Li²⁺ in a spherical cavity with a screening cloud: hypervirial bounds

In atomic units, H = −½∇² − 3/r + 1.5 − (1/18)r² acts in the 3D continuum region r < 3, with ψ = 0 at r = 3. The terms after the first two are the potential of a uniform cloud of charge −3 that fills the ball. Use moments of the density to locate E, the second level with ℓ = 3, and its force on the wall at r = R = 3, meaning −∂E/∂R at fixed potential. Levels are counted within that sector.

Bounds, including intermediate ones, are rounded outwards (lower ones down, upper ones up). Gaps come from the printed numbers.

With r = 3x and e = 18E, u = r × (radial function) obeys −u″ + Qu = eu, where Q = 12/x² − 18/x + 27 − 9x². Let ∫u² dx = 1 and w = u′(1)². For g(0) = 0, the commutator with g∂ + ∂g gives ⟨Dg⟩ = g(1)w, where Dg = ½g‴ + 2(e − Q)g′ − Q′g. So
  g = x: w = 2e + 18⟨1/x⟩ − 54 + 36⟨x²⟩
  g = x²: w = 4e⟨x⟩ − 24⟨1/x⟩ + 54 − 108⟨x⟩ + 54⟨x³⟩
  g = x³: w = 6e⟨x²⟩ − 45 + 90⟨x⟩ − 162⟨x²⟩ + 72⟨x⁴⟩
  g = x⁴: w = 8e⟨x³⟩ − 60⟨x⟩ + 126⟨x²⟩ − 216⟨x³⟩ + 90⟨x⁵⟩
  g = x⁵: w = 10e⟨x⁴⟩ − 66⟨x²⟩ + 162⟨x³⟩ − 270⟨x⁴⟩ + 108⟨x⁶⟩
  g = x⁶: w = 12e⟨x⁵⟩ − 60⟨x³⟩ + 198⟨x⁴⟩ − 324⟨x⁵⟩ + 126⟨x⁷⟩
  g = x⁷: w = 14e⟨x⁶⟩ − 39⟨x⁴⟩ + 234⟨x⁵⟩ − 378⟨x⁶⟩ + 144⟨x⁸⟩
  g = x⁸: w = 16e⟨x⁷⟩ + 270⟨x⁶⟩ − 432⟨x⁷⟩ + 162⟨x⁹⟩
If Dg > 0 inside and g(1) ≤ 0, the two sides have opposite signs, so no level has that e. Dg is linear in e, so checking two energies excludes all between. The windows below are placed knowing the levels, from local-energy bounds.

g = 4x − 57x² + 348x³ − 1141x⁴ + 2111x⁵ − 2191x⁶ + 1187x⁷ − 261x⁸ has g(1) = 0 and
  x·Dg = e(8x − 228x² + 2088x³ − 9128x⁴ + 21110x⁵ − 26292x⁶ + 16618x⁷ − 4176x⁸) + 1440 − 18954x + 105936x² − 339324x³ + 716820x⁴ − 1025025x⁵ + 884952x⁶ − 291168x⁷ − 163314x⁸ + 170928x⁹ − 42282x¹⁰.
At e = 57 that is 1440 − 18498x + 92940x² − 220308x³ + 196524x⁴ + 178245x⁵ − 613692x⁶ + 656058x⁷ − 401346x⁸ + 170928x⁹ − 42282x¹⁰, which stays above 0.79 on 0 < x < 1, coming closest near x = 0.55.
At e = 68 that is 1440 − 18410x + 90432x² − 197340x³ + 96116x⁴ + 410455x⁵ − 902904x⁶ + 838856x⁷ − 447282x⁸ + 170928x⁹ − 42282x¹⁰, which stays above 0.24 on 0 < x < 1, coming closest near x = 0.48.
This excludes 57 ≤ e ≤ 68.

g = 13x − 180x² + 1037x³ − 3002x⁴ + 3982x⁵ − 7036x⁷ + 9112x⁸ − 4951x⁹ + 1025x¹⁰ has g(1) = 0 and
  x·Dg = e(26x − 720x² + 6222x³ − 24016x⁴ + 39820x⁵ − 98504x⁷ + 145792x⁸ − 89118x⁹ + 20500x¹⁰) + 4554 − 57087x + 292890x² − 808590x³ + 1283796x⁴ − 726072x⁵ − 1916604x⁶ + 5252844x⁷ − 5303790x⁸ + 1743552x⁹ + 922644x¹⁰ − 891180x¹¹ + 202950x¹².
At e = 74 that is 4554 − 55163x + 239610x² − 348162x³ − 493388x⁴ + 2220608x⁵ − 1916604x⁶ − 2036452x⁷ + 5484818x⁸ − 4851180x⁹ + 2439644x¹⁰ − 891180x¹¹ + 202950x¹², which stays above 2.2 on 0 < x < 1, coming closest near x = 0.51.
At e = 77 that is 4554 − 55085x + 237450x² − 329496x³ − 565436x⁴ + 2340068x⁵ − 1916604x⁶ − 2331964x⁷ + 5922194x⁸ − 5118534x⁹ + 2501144x¹⁰ − 891180x¹¹ + 202950x¹², which stays above 2.1 on 0 < x < 1, coming closest near x = 0.49.
This excludes 74 ≤ e ≤ 77.

Local-energy bounds show that the second level is the only one between e = 77 and 135, with the next Δ ≈ 74.9 higher. For each degree of g, linear programs extend chains of excluded windows inwards from those two values until the steps become small, each aimed part of the way to the known level and checked exactly. On what is left, any g with g(1) = 1 puts w between the extremes of Dg.
degree | new windows | e ≥ | e ≤ | gap/Δ | w ≥ | w ≤ | seconds
4 | 0 | 77 | 135 | 0.77 | – | – | 0.05
6 | 0 | 77 | 135 | 0.77 | – | – | 0.07
8 | 0 | 77 | 135 | 0.77 | – | – | 0.09
10 | 5 | 87 | 135 | 0.64 | – | – | 0.2
12 | 13 | 95 | 107 | 0.16 | 186 | 208 | 0.6
14 | 13 | 97.2 | 98.4 | 0.016 | 189.2 | 191.6 | 0.7
16 | 14 | 97.82 | 97.94 | 0.0016 | 190.48 | 190.73 | 1
The best of these give 5.4344 ≤ E ≤ 5.4412, and the force w/(2R³) = w/54 lies between 3.5274 and 3.5321.

The eigenfunction has e ≈ 97.9, ⟨1/x⟩ ≈ 1.930, ⟨x⟩ ≈ 0.5911 and ⟨x²⟩ ≈ 0.3919 (uncertified), so the first relation reads w ≈ 195.8 + 34.7 − 54.0 + 14.1 ≈ 191.